Bounds along a uniform stretch of BH₃⁶⁺ (line)

Two electrons move in the continuum around fixed nuclei: B, H(1), H(2) and H(3) lie on a line in that order, with spacing R. In atomic units Ĥ = h₁ + h₂ + 1/r₁₂ + 11.6666…/R, with h = −∇²/2 − 5/r_B − 1/r_H(1) − 1/r_H(2) − 1/r_H(3), and the last term of Ĥ is the Coulomb energy among the centres. A third electron is also added, with its own h and repulsions. The point group is C∞v, of whose rotations about the z axis only multiples of 45° are used to sort the states. Enclose the lowest singlet, triplet, doublet and quartet at R = 0.8, 1.25 and 2, and the two-electron levels between those sizes.

Bounds are rounded outwards (lower ones down, upper ones up), with a²L rounded down and the tangents' coefficients up. Gaps come from the printed numbers.

Certified lower bounds on the lowest few levels of h are:

R | 1σ | 2σ | 1π | 3σ
0.8 | −14.812 | −6.503 | −5.105 | −4.649
1.25 | −13.972 | −5.336 | −4.502 | −4.213
2 | −13.449 | −4.353 | −4.021 | −3.878

The electrons' repulsion is positive, so filling those levels gives a lower bound, called bare. Bazley's bound restores part of the repulsion, by the Cauchy–Schwarz inequality 1/r₁₂ ≥ (Q r₁₂ Q)⁻¹ on a set Q of orbital pairs. Correlated Gaussians give the upper bound. If that lies below Bazley's bound ρ on the next level of the same symmetry (or a later one, if several are treated together), their residual, weighted by the inverse kinetic energy, gives a third lower bound (Temple and Lehmann). The lowest singlet has no node and so is totally symmetric, while for other spins the lower bounds are taken over every symmetry and Gaussians are tried in the likeliest. The leading configurations' weights are uncertified. These first tables omit the Coulomb energy among the centres, and give in brackets the gap to the upper bound as a share of the trial function's mean electron repulsion W.

R | lowest singlet found | W | bare | Bazley | ρ | best enclosure
0.8 | ¹Σ⁺ (1σ)² 98% | 2.804 | −29.624 | −26.872 (7.6%) | −20.184 | [−26.6585750, −26.6585425] (0.0012%)
1.25 | ¹Σ⁺ (1σ)² 98% | 2.812 | −27.944 | −25.181 (7.4%) | −18.313 | [−24.9727639, −24.9727510] (0.00046%)
2 | ¹Σ⁺ (1σ)² 98% | 2.814 | −26.898 | −24.116 (8.9%) | −16.854 | [−23.86550206, −23.86549512] (0.00025%)

R | lowest triplet found | W | bare | Bazley | ρ | best enclosure
0.8 | ³Σ⁺ 1σ 2σ 97% | 0.960 | −21.315 | −20.305 (1.2%) | −18.522 | [−20.293752, −20.293455] (0.031%)
1.25 | ³Σ⁺ 1σ 2σ 96% | 0.855 | −19.308 | −18.394 (0.88%) | −17.223 | [−18.386911, −18.386508] (0.047%)
2 | ³Σ⁺ 1σ 2σ 93%, 1σ 4σ 5% | 0.792 | −17.802 | −16.926 (5.0%) | −16.356 | [−16.886759, −16.886091] (0.084%)

R | lowest doublet found | W | bare | Bazley | ρ | best enclosure
0.8 | ²Σ⁺ | 4.520 | −36.127 | −31.418 (5.2%) | −29.86 | [−31.2019, −31.1834] (0.41%)
1.25 | ²Σ⁺ | 4.257 | −33.280 | −28.788 (5.1%) | −27.898 | [−28.5937, −28.5688] (0.58%)
2 | ²Σ⁺ | 4.048 | −31.251 | −26.869 (6.5%) | −26.317 | [−26.6510, −26.6055] (1.1%)

R | lowest quartet found | W | bare | Bazley | ρ | best enclosure
0.8 | ⁴Π | 2.635 | −26.420 | −23.571 (1.3%) | −22.322 | [−23.571, −23.538] (1.3%)
1.25 | ⁴Π | 2.370 | −23.810 | −21.197 (1.1%) | −20.344 | [−21.197, −21.170] (1.1%)
2 | ⁴Σ⁺ | 2.037 | −21.823 | −19.349 (2.6%) | −19.117 | [−19.349, −19.297] (2.6%)

R | triplet − singlet with Bazley's bounds | with the best
0.8 | [6.3535425, 6.578545] | [6.3647905, 6.3651200]
1.25 | [6.5787510, 6.794492] | [6.5858400, 6.5862559]
2 | [6.93949512, 7.229909] | [6.97873612, 6.97941106]

Scaling lengths by R turns R²Ĥ into a kinetic energy plus R times a fixed potential, so for the total energy R²E is concave. At each size a, adding the centres' unrounded energy gives totals L ≤ E ≤ U. Chords of a²L bound R²E from below, and the trial function, of kinetic energy T, gives the tangent a²T + a(U − T)R from above. U is raised by 0.0001, which covers the rounding of T for R ≥ a/2.

a | singlet [L, U] | T | a²L | tangent | halfway to the next size
0.8 | [−12.0753, −12.0751] | 21.9419 | −7.7282 | 14.0429 − 27.2136R | E(1.025) ∈ [−15.4, −13.1]
1.25 | [−15.6395, −15.6393] | 22.0044 | −24.4368 | 34.3819 − 47.0546R | E(1.625) ∈ [−18.3, −15.9]
2 | [−18.0322, −18.0320] | 22.0273 | −72.1288 | 88.1092 − 80.1186R | —

a | triplet [L, U] | T | a²L | tangent | halfway to the next size
0.8 | [−5.7105, −5.7100] | 15.4483 | −3.6548 | 9.8870 − 16.9266R | E(1.025) ∈ [−8.5, −7.1]
1.25 | [−9.0536, −9.0530] | 14.6589 | −14.1463 | 22.9046 − 29.6398R | E(1.625) ∈ [−11.1, −9.5]
2 | [−11.0535, −11.0526] | 14.2447 | −44.2140 | 56.9788 − 50.5946R | —